How much frustration a ferromagnet on the line graph of the hyperkagome lattice survives, J = (J₁, −1, −1)

Spins 1/2 sit on the infinite line graph of the hyperkagome lattice (a site on each of its bonds, with two sites joined if those bonds meet). Its 3D cell has twelve sites (A1 to A12), and A7(0,0,−1) is A7 shifted by (0,0,−1) cells. Each cell's 36 bonds form three symmetry classes:
class 1, J₁ > 0: A1–A2, A1–A4, A2–A4, A3–A6, A3–A8, A5–A9, A5–A11, A6–A8, A7–A10, A7–A12, A9–A11, A10–A12 (making triangles)
class 2, J₂ = −1: A1–A3, A1–A7(0,0,−1), A2–A8, A2–A11, A3–A7, A4–A5, A4–A12(0,0,−1), A5–A12(0,−1,−1), A6–A9(−1,0,0), A6–A10, A8–A11(−1,0,0), A9–A10(0,−1,−1) (making chains)
class 3, J₃ = −1: A1–A8, A1–A12(0,0,−1), A2–A3, A2–A5, A3–A10, A4–A7(0,0,−1), A4–A11, A5–A10(0,−1,−1), A6–A7, A6–A11(−1,0,0), A8–A9(−1,0,0), A9–A12(0,−1,−1) (making chains)
H = Σ J Sᵢ·Sⱼ counts each bond once, with ħ = 1. Bound J₁*, the largest J₁ at which the fully polarized state is a ground state.

Bounds are rounded outwards (lower ones down, upper ones up), and a tiny safety margin can shift even round values. Gaps and percentages come from the printed bounds.

Let p₁, p₂, p₃ average the singlet projector Π = 1/4 − S·S by class. A cell's energy exceeds the polarized state's by −12J₁p₁ + 12p₂ + 12p₃. Three spins obey aΠ₁₂ + bΠ₂₃ ≥ Π₁₃/(1/a + 1/b) for a, b > 0, like conductances in series. The path A1–A8–A2 spans a class-1 bond. Sharing each ferromagnetic coupling among that path's symmetry copies gives 1 to its one class-2 bond and 1 to its one class-3 bond. So J₁* ≥ 1/(1 + 1) = 1/2.

To test magnons of long wavelength, tilt the spins by small angles proportional to u = 0, 0, 0, 0, 0, 0, 0, 0, 0, 0, 0, 2 on A1, A2, A3, A4, A5, A6, A7, A8, A9, A10, A11, A12, growing by 0, 0 and 1 per cell along the axes. A bond's Π is then proportional to (Δu)², and by class Σ(Δu)² is 2 × 2² = 8, 4 × 1² = 4 and 4 × 1² = 4. So J₁* ≤ (4 + 4)/8 = 1.

Each of these optimized states lies below the polarized one for J₁ over its entry, by interval arithmetic.
state | J₁* ≤
two magnons over 3000 nearby relative positions, with Bloch phases (180°, 180°, 180°) per cell | 0.800
three magnons over 9000 nearby relative positions, with Bloch phases (0°, 0°, 0°) per cell | 0.777
four magnons over 12000 nearby relative positions, with Bloch phases (0°, 0°, 0°) per cell | 0.786
one 12-site cluster, repeated by (1,0,0) (0,1,0) (0,0,1), with p₁ = 0.47 | 0.714
one 12-site cluster joined by three 4-site gates, repeated by (1,0,0) (0,1,0) (0,0,1), with p₁ = 0.47 | 0.707

Spread the coefficients of −12J₁p₁ + 12p₂ + 12p₃ over a cluster to make an operator W, perhaps with added terms whose weights cancel over equivalent places. If W ≥ 0, then summing its symmetry copies shows that no state lies below the polarized one, so J₁* ≥ J₁. Here are six of 50 clusters tried with tuned weights, each the best trade-off of bound and simplicity in its size range, except V, picked as a weaker contrast:
I, a tetrahedron: A1, A2, A3, A8
II, a tetrahedron with four of its ten neighbours: A1, A2, A3, A8, A4, A5, A11, A12(0,0,−1)
III, a class-1 triangle with its six neighbours: A1, A2, A4, A3, A5, A8, A11, A7(0,0,−1), A12(0,0,−1)
IV, a tetrahedron with nine of its ten neighbours: A1, A2, A3, A8, A4, A5, A11, A12(0,0,−1), A7(0,0,−1), A6, A9(−1,0,0), A11(−1,0,0), A10
V, a class-1 bond with its seven neighbours and four further sites: A1, A2, A4, A5, A12(0,0,−1), A11, A7(0,0,−1), A3, A8, A9(0,1,0), A10(0,−1,−1), A5(0,1,0), A12(0,−1,−1)
VI, a tetrahedron with its ten neighbours: A1, A2, A3, A8, A4, A6, A5, A10, A9(−1,0,0), A12(0,0,−1), A7, A11, A7(0,0,−1), A11(−1,0,0)
The table has the best J₁ at which a search by Newton's method certified each, to 0.001, with the number of free weights in brackets.
cluster | sites | equal weights | tuned weights | added pair terms | added four-site terms | gap relative to 0.707 | seconds
I | 4 | 0.499 | none free | none free | none free | 29% | <0.1
II | 8 | 0.569 | 0.591 (12) | 0.607 (21) | not run | 14% | 0.5
III | 9 | 0.602 | 0.634 (1) | none free | none free | 10% | 0.4
IV | 13 | 0.579 | 0.637 (24) | 0.640 (62) | not run | 9.5% | 92
V | 13 | 0.499 | 0.634 (10) | 0.638 (24) | not run | 9.8% | 25
VI | 14 | 0.599 | 0.644 (6) | 0.646 (12) | not run | 8.6% | 14

At J₁ = 0.64, number the sites of VI from 1 to 14 and share out these weights evenly:
Π, class 1, total −7.68: −2.65 over 1–2, 3–4; −3.44 over 1–5, 2–5, 3–6, 4–6; −1.59 over 7–12, 8–11, 9–14, 10–13
Π, class 2, total 12: 4.25 over 1–3, 2–4; 3.85 over 1–13, 2–12, 3–11, 4–14; 3.9 over 5–7, 5–10, 6–8, 6–9
Π, class 3, total 12: 4.25 over 1–4, 2–3; 3.85 over 1–10, 2–7, 3–8, 4–9; 3.9 over 5–12, 5–13, 6–11, 6–14
Interval Cholesky factorization proves W ≥ 0.023 outside the polarized multiplet, where it vanishes, so J₁* ≥ 0.64. The table's 0.644 comes from a separate certificate at that J₁, with the weights tuned to seven decimals.

The best lower bound is the table's entry for VI with added pair terms, whose certificate isn't printed. So 0.646 ≤ J₁* ≤ 0.707. Cluster VI closes 71% of the distance from 0.5 to 0.707. The softest single magnon found would put the threshold at 1.000, which the state of one 12-site cluster joined by three 4-site gates proves too high by at least 0.293.